Delsarte–Yudin bounds for 6 particles on the sphere S² with the flat-topped repulsion exp(−(r/1.5)⁸)

N = 6 classical particles lie on the unit sphere in ℝ³, and r is the chord between two. The energy E sums exp(−(r/1.5)⁸) over all 15 pairs, and E₀ is its minimum. Particles may coincide.

Bounds are rounded outwards (lower ones down, upper ones up). Gaps and the slack on the trial come from the printed bounds.

Write exp(−(r/1.5)⁸) as f(t), with t = x·y = 1 − r²/2. The zonal polynomials of S² are P₁ = t, P₂ = (3t² − 1)/2, P₃ = (5t³ − 3t)/2, P₄ = (35t⁴ − 30t² + 3)/8, P₅ = (63t⁵ − 70t³ + 15t)/8, … By the addition theorem, each structure factor S_k = 1 + (1/3) Σ_pairs P_k(t) is a sum of squares. For h = Σ c_k P_k,
E = 18 c₀ − 3 h(1) + Σ_pairs (f − h) + 3 Σ_(k≥1) c_k S_k,
so E₀ ≥ 18 c₀ − 3 h(1) if h ≤ f and c₁, c₂, … ≥ 0. Numerically f = 0.510 + 0.688 P₁ − 0.0211 P₂ − 0.262 P₃ + 0.0204 P₄ + 0.0960 P₅ − 0.0145 P₆ + … The negative P₂ term rules out h = f.

Linear programs find h, and interval arithmetic proves h ≤ f. The dual optimum (uncertified) gives a particle w partners at each contact point t, and its first negative S_k shows the least degree worth trying next.
degree | t (w) with w ≥ 0.01 | f(t) | lower bound | next S_k ≤ −0.002 (k ≤ 30) | seconds
1 | −0.391 (4.3), 1 (0.69) | 0.097, 1 | 3.309 | – | 0.01

The best of 300 descents puts the particles on 3 sites, to within r = 0.02: 3 sites holding 2. Pairs of sites lie at t = −1/2 (×3). Its S_k start 0, 1.5, 3.8, 0.84, 1.6, 3.3. Its verified energy gives 3.309 ≤ E₀ ≤ 3.509. Relative to the upper bound, the gap is 5.7% at degree 1.

A short certificate is exactly
h = 0.3503 + 0.649 P₁,
with h ≤ f proved on 9 subintervals. It has h(1) = 0.9993 against f(1) = 1, so E₀ ≥ 3.307. Its slack on the trial is 0.202. From unrounded values, the S_k supply under 0.1% of that. The table shares out the rest, assigning the trial's pairs to the nearest local minimum of f − h.
t | P₁ | f | h | pairs | share of slack
−0.391 | −0.391 | 0.0966 | 0.0965 | 12 | 99.0%
1 | 1 | 1.0000 | 0.9993 | 3 | 1.0%

The same h gives E₀ ≥ 0.17515N² − 0.49965N for every N.
N | lower | trial's sites × occupancy | upper
4 | 0.8038 | 4×1 | 0.8342
5 | 1.880 | 1×2 + 3×1 | 2.168
6 | 3.307 | 3×2 | 3.509
7 | 5.084 | 3×2 + 1×1 | 5.344
8 | 7.212 | 4×2 | 7.337

Must particles come close? If all pairs have r ≥ r₀, h ≤ f is only needed there, and degree 30 gives E ≥ 3.337 for r₀ = 0.2, E ≥ 3.451 for r₀ = 0.3 and E ≥ 3.558 for r₀ = 0.4. The last exceeds the upper bound, so every ground state has a pair with r < 0.4.